Onsager's bound for Np³¹⁺

In atomic units and in the continuum, 62 electrons around a fixed charge 93 have H = Σ (pᵢ²/2 − 93/rᵢ) + Σ 1/rᵢⱼ, with 1891 pairs. Bound the lowest energy E.

Final and intermediate bounds are rounded outwards (lower ones down, upper ones up), with their coefficients rounded in the safe direction. Gaps and percentages come from the printed numbers.

1. Bare shells. The repulsion is positive and can be dropped. The levels −8649/(2n²), with 2n² places each, fill as 2, 8, 18, 32, 2, so E ≥ −(8649/2)·(2 + 8/4 + 18/9 + 32/16 + 2/25) ≥ −34950.

2. Screened shells. Let v = δ/(e^(δr) − 1). Lowering the centrifugal 1/r² to v² + δv makes −93v solvable (Eckart), with levels −(93/n − nδ/2)²/2 for all ℓ < n. Once n²δ ≥ 186 a level counts as 0, which is higher. Their filled sum is at least
S = −(93 − δ/2)² − 4(93/2 − δ)² − 9(31 − 3δ/2)² − 16(93/4 − 2δ)² = −34596 + 2790δ − 177δ²/2, if δ ≥ 7.44, which unbinds n = 5 and leaves 2 of the 62 at zero energy.
A cloud with potential Q(1/r − v) turns p²/2 − 93/r into Q/93 of the screened operator plus 1 − Q/93 of the bare one, and each is filled separately.

3. Onsager's inequality. The kernel (1 − e^(−μr))/r < 1/r is positive definite, and completing its square about a potential u(r)/r with u(0) = 0 gives Σ 1/rᵢⱼ ≥ Σ u(rᵢ)/rᵢ − ½∫(u′² + u″²/μ²)dr − 31μ. For u = Q(1 − rv) the integral term is Q²(δ + δ³/(5μ²))(15 − π²)/36, and (15 − π²)/36 < 1/7. The best μ/δ is near (2Q²/1085)^(1/3). Here and below, the rows show the best Q from a scan of integers, and a few others.
Q = 31, μ = 1.2δ: E ≥ (1/3)S − (2/3)·34950 − (961/7 + 961/(35·1.2²) + 62·1.2/2)δ ≥ −34840 + 736.4δ − 29.5δ², at least −30260 for δ = 12.
Q = 46, μ = 1.6δ: E ≥ (46/93)S − (47/93)·34950 − (2116/7 + 2116/(35·1.6²) + 62·1.6/2)δ ≥ −34780 + 1004δ − 43.78δ², at least −29040 for δ = 11.
Q = 62, μ = 1.9δ: E ≥ (2/3)S − (1/3)·34950 − (3844/7 + 3844/(35·1.9²) + 62·1.9/2)δ ≥ −34720 + 1221δ − 59δ², at least −28410 for δ = 10.
Q = 71, μ = 2.1δ: E ≥ (71/93)S − (22/93)·34950 − (5041/7 + 5041/(35·2.1²) + 62·2.1/2)δ ≥ −34680 + 1312δ − 67.57δ², at least −28320 for δ = 9.7.

4. A trial state. For this bound, take the filling 1s² 2p⁶ 2s² 3d¹⁰ 3s² 3p⁶ 4f¹⁴ 4s² 4p⁶ 4d¹⁰ 5g², which needn't be the atom's own. Average over determinants and drop exchange. By Newton's theorem each pair repels by at most ⟨1/r⟩ of its later member, so each subshell sees a point charge Z* and can be hydrogenic. Within a nodeless one there is a further factor 1 − C(4n, 2n)/16ⁿ, at most 5/8 for 1s, 0.73 for 2p, 0.78 for 3d, 0.81 for 4f and 0.83 for 5g. Some combination of hydrogenic 3d and 4d is orthogonal to the 3d already chosen, and serves as 4d with energy at most −Z*²/32; likewise for 2s, 3s, 3p, 4s and 4p.
1s²: Z* = 93 − 5/16 = 92.6875, energy −2·92.6875²/2 ≤ −8590
2p⁶: Z* = 93 − 2 − 2.5·0.73 = 89.175, energy −6·89.175²/8 ≤ −5964
2s²: Z* = 93 − 8 − 0.5 = 84.5, energy −2·84.5²/8 ≤ −1785
3d¹⁰: Z* = 93 − 10 − 4.5·0.78 = 79.49, energy −10·79.49²/18 ≤ −3510
3s²: Z* = 93 − 20 − 0.5 = 72.5, energy −2·72.5²/18 ≤ −584
3p⁶: Z* = 93 − 22 − 2.5 = 68.5, energy −6·68.5²/18 ≤ −1564
4f¹⁴: Z* = 93 − 28 − 6.5·0.81 = 59.735, energy −14·59.735²/32 ≤ −1561
4s²: Z* = 93 − 42 − 0.5 = 50.5, energy −2·50.5²/32 ≤ −159
4p⁶: Z* = 93 − 44 − 2.5 = 46.5, energy −6·46.5²/32 ≤ −405
4d¹⁰: Z* = 93 − 50 − 4.5 = 38.5, energy −10·38.5²/32 ≤ −463
5g²: Z* = 93 − 60 − 0.5·0.83 = 32.585, energy −2·32.585²/50 ≤ −42
The sum is −24627, and rounding up, E ≤ −24620.

Result: −28320 ≤ E ≤ −24620. Relative to the trial state's total binding, 24620, the gaps are 42.0% (no repulsion) and 15.0% (Onsager). Screening with Q = 71 closes 64.2% of the first gap.

Uncertified slack: at Q = 71 and δ = 9.7 the true one-particle levels are 1s² −3989, 2s² −773, 2p⁶ −767, 3s² −216, 3p⁶ −211, 3d¹⁰ −200, 4s² −64, 4p⁶ −60, 4d¹⁰ −52, 4f¹⁴ −38, 5s² −25. They sum to about −19414, against (71/93)S − (22/93)·34950 ≈ −20376, so step 2 loses 962. A numerical mean field with exchange gives −25910, which is 1290 below the trial bound. That leaves 1448 of the gap 3700 to Onsager's step and that estimate's own error.

Second case. Onsager's bound for Mc⁵³⁺. 62 electrons around a fixed charge 115 have H = Σ (pᵢ²/2 − 115/rᵢ) + Σ 1/rᵢⱼ, with 1891 pairs.

1. Bare shells. The levels −13225/(2n²), with 2n² places each, fill as 2, 8, 18, 32, 2, so E ≥ −(13225/2)·(2 + 8/4 + 18/9 + 32/16 + 2/25) ≥ −53430.

2. Screened shells. Their filled sum is at least
S = −(115 − δ/2)² − 4(115/2 − δ)² − 9(115/3 − 3δ/2)² − 16(115/4 − 2δ)² = −52900 + 3450δ − 177δ²/2, if δ ≥ 9.2, which unbinds n = 5 and leaves 2 of the 62 at zero energy.

3. Onsager's inequality. The kernel (1 − e^(−μr))/r < 1/r is positive definite, and completing its square about a potential u(r)/r with u(0) = 0 gives Σ 1/rᵢⱼ ≥ Σ u(rᵢ)/rᵢ − ½∫(u′² + u″²/μ²)dr − 31μ. The best μ/δ is near (2Q²/1085)^(1/3).
Q = 31, μ = 1.2δ: E ≥ (31/115)S − (84/115)·53430 − (961/7 + 961/(35·1.2²) + 62·1.2/2)δ ≥ −53290 + 736.4δ − 23.86δ², at least −47620 for δ = 15.
Q = 46, μ = 1.6δ: E ≥ (2/5)S − (3/5)·53430 − (2116/7 + 2116/(35·1.6²) + 62·1.6/2)δ ≥ −53220 + 1004δ − 35.4δ², at least −46110 for δ = 14.
Q = 62, μ = 1.9δ: E ≥ (62/115)S − (53/115)·53430 − (3844/7 + 3844/(35·1.9²) + 62·1.9/2)δ ≥ −53150 + 1221δ − 47.72δ², at least −45350 for δ = 13.
Q = 70, μ = 2.1δ: E ≥ (14/23)S − (9/23)·53430 − (4900/7 + 4900/(35·2.1²) + 62·2.1/2)δ ≥ −53110 + 1303δ − 53.87δ², at least −45240 for δ = 12.

4. A trial state.
1s²: Z* = 115 − 5/16 = 114.6875, energy −2·114.6875²/2 ≤ −13153
2p⁶: Z* = 115 − 2 − 2.5·0.73 = 111.175, energy −6·111.175²/8 ≤ −9269
2s²: Z* = 115 − 8 − 0.5 = 106.5, energy −2·106.5²/8 ≤ −2835
3d¹⁰: Z* = 115 − 10 − 4.5·0.78 = 101.49, energy −10·101.49²/18 ≤ −5722
3s²: Z* = 115 − 20 − 0.5 = 94.5, energy −2·94.5²/18 ≤ −992
3p⁶: Z* = 115 − 22 − 2.5 = 90.5, energy −6·90.5²/18 ≤ −2730
4f¹⁴: Z* = 115 − 28 − 6.5·0.81 = 81.735, energy −14·81.735²/32 ≤ −2922
4s²: Z* = 115 − 42 − 0.5 = 72.5, energy −2·72.5²/32 ≤ −328
4p⁶: Z* = 115 − 44 − 2.5 = 68.5, energy −6·68.5²/32 ≤ −879
4d¹⁰: Z* = 115 − 50 − 4.5 = 60.5, energy −10·60.5²/32 ≤ −1143
5g²: Z* = 115 − 60 − 0.5·0.83 = 54.585, energy −2·54.585²/50 ≤ −119
The sum is −40092, and rounding up, E ≤ −40090.

Result: −45240 ≤ E ≤ −40090. Relative to the trial state's total binding, 40090, the gaps are 33.3% (no repulsion) and 12.8% (Onsager). Screening with Q = 70 closes 61.4% of the first gap.

Uncertified slack: at Q = 70 and δ = 12 the true one-particle levels are 1s² −6203, 2s² −1277, 2p⁶ −1270, 3s² −411, 3p⁶ −405, 3d¹⁰ −391, 4s² −158, 4p⁶ −153, 4d¹⁰ −143, 4f¹⁴ −126, 5s² −77. They sum to about −34324, against (14/23)S − (9/23)·53430 ≈ −35665, so step 2 loses 1341. A numerical mean field with exchange gives −41916, which is 1826 below the trial bound. That leaves 1983 of the gap 5150 to Onsager's step and that estimate's own error.